A sum of squares for three coupled anharmonic coordinates

(a) A particle in three dimensions has H = −∇² + V with V = 4x⁴ + 9x²y² + y⁴/4 + y²z²/2 − y²/4 + z² (ħ²/2m = 1). E₀ is its lowest energy. Enclose E₀ between a sum of squares and a Gaussian.
(b) As in (a), with V = 4x⁴ + 9x²y² + y⁴/4 + 9y²z² − y²/4 + z².

Bounds are rounded outwards (lower ones down, upper ones up). Gaps and percentages come from the rounded numbers as printed.

(a) For any real vector field W, H = ΣAᵢ†Aᵢ + U with Aᵢ = ∂ᵢ + Wᵢ and U = V + div W − |W|². So E₀ ≥ min U.

W = (x, y, z) has div W = 3 and |W|² = x² + y² + z², so
  U = 4x⁴ + 9x²y² + y⁴/4 + y²z²/2 − x² − 5y²/4 + 3
    = 4(x² + y²/8 − 3/8)² + (3/16)(y² − 7/3)² + 8x²y² + y²z²/2 + 2x² + 17/12
and E₀ ≥ 17/12 > 1.41.

W = (5x/3, 2y/3, z) has div W = 10/3 and |W|² = 25x²/9 + 4y²/9 + z², so
  U = 4x⁴ + 9x²y² + y⁴/4 + y²z²/2 − 25x²/9 − 25y²/36 + 10/3
    = 4(x² + y²/4 − 25/72)² + 7x²y² + y²z²/2 + 3695/1296
and E₀ ≥ 3695/1296 > 2.85.

Upper bound. Let ψ² be Gaussian with variances (α, β, δ) and mean 0, so that its kinetic energy is 1/(4α) + 1/(4β) + 1/(4δ). Here ⟨V⟩ = 12α² + 9αβ + 3β²/4 + βδ/2 − β/4 + δ. With α = 1/5, β = 2/5 and δ = 2/5, E₀ ≤ (5/4 + 5/8 + 5/8) + (12/25 + 18/25 + 3/25 + 2/25 − 1/10 + 2/5) = 21/5 = 4.2.

So 2.85 ≤ E₀ ≤ 4.20, a gap of 33% of the zero-point energy (4.14). Numerically (uncertified) E₀ ≈ 4.075. On the same scale the lower bounds 1.41 and 2.85 miss it by 64% and 30%, and the upper by 3.0%.

(b) W = (x, y, z) has div W = 3 and |W|² = x² + y² + z², so
  U = 4x⁴ + 9x²y² + y⁴/4 + 9y²z² − x² − 5y²/4 + 3
    = 4(x² + y²/8 − 3/8)² + (3/16)(y² − 7/3)² + 8x²y² + 9y²z² + 2x² + 17/12
and E₀ ≥ 17/12 > 1.41.

W = (5x/3, 2y/3, z) has div W = 10/3 and |W|² = 25x²/9 + 4y²/9 + z², so
  U = 4x⁴ + 9x²y² + y⁴/4 + 9y²z² − 25x²/9 − 25y²/36 + 10/3
    = 4(x² + y²/8 − 25/72)² + (3/16)(y² − 25/27)² + 8x²y² + 9y²z² + 2615/972
and E₀ ≥ 2615/972 > 2.69.

Upper bound. Here ⟨V⟩ = 12α² + 9αβ + 3β²/4 + 9βδ − β/4 + δ. With α = 1/5, β = 1/5 and δ = 3/10, E₀ ≤ (5/4 + 5/4 + 5/6) + (12/25 + 9/25 + 3/100 + 27/50 − 1/20 + 3/10) = 749/150 < 5.00.

So 2.69 ≤ E₀ ≤ 5.00, a gap of 47% of the zero-point energy (4.90). Numerically (uncertified) E₀ ≈ 4.837. On the same scale the lower bounds 1.41 and 2.69 miss it by 70% and 44%, and the upper by 3.3%.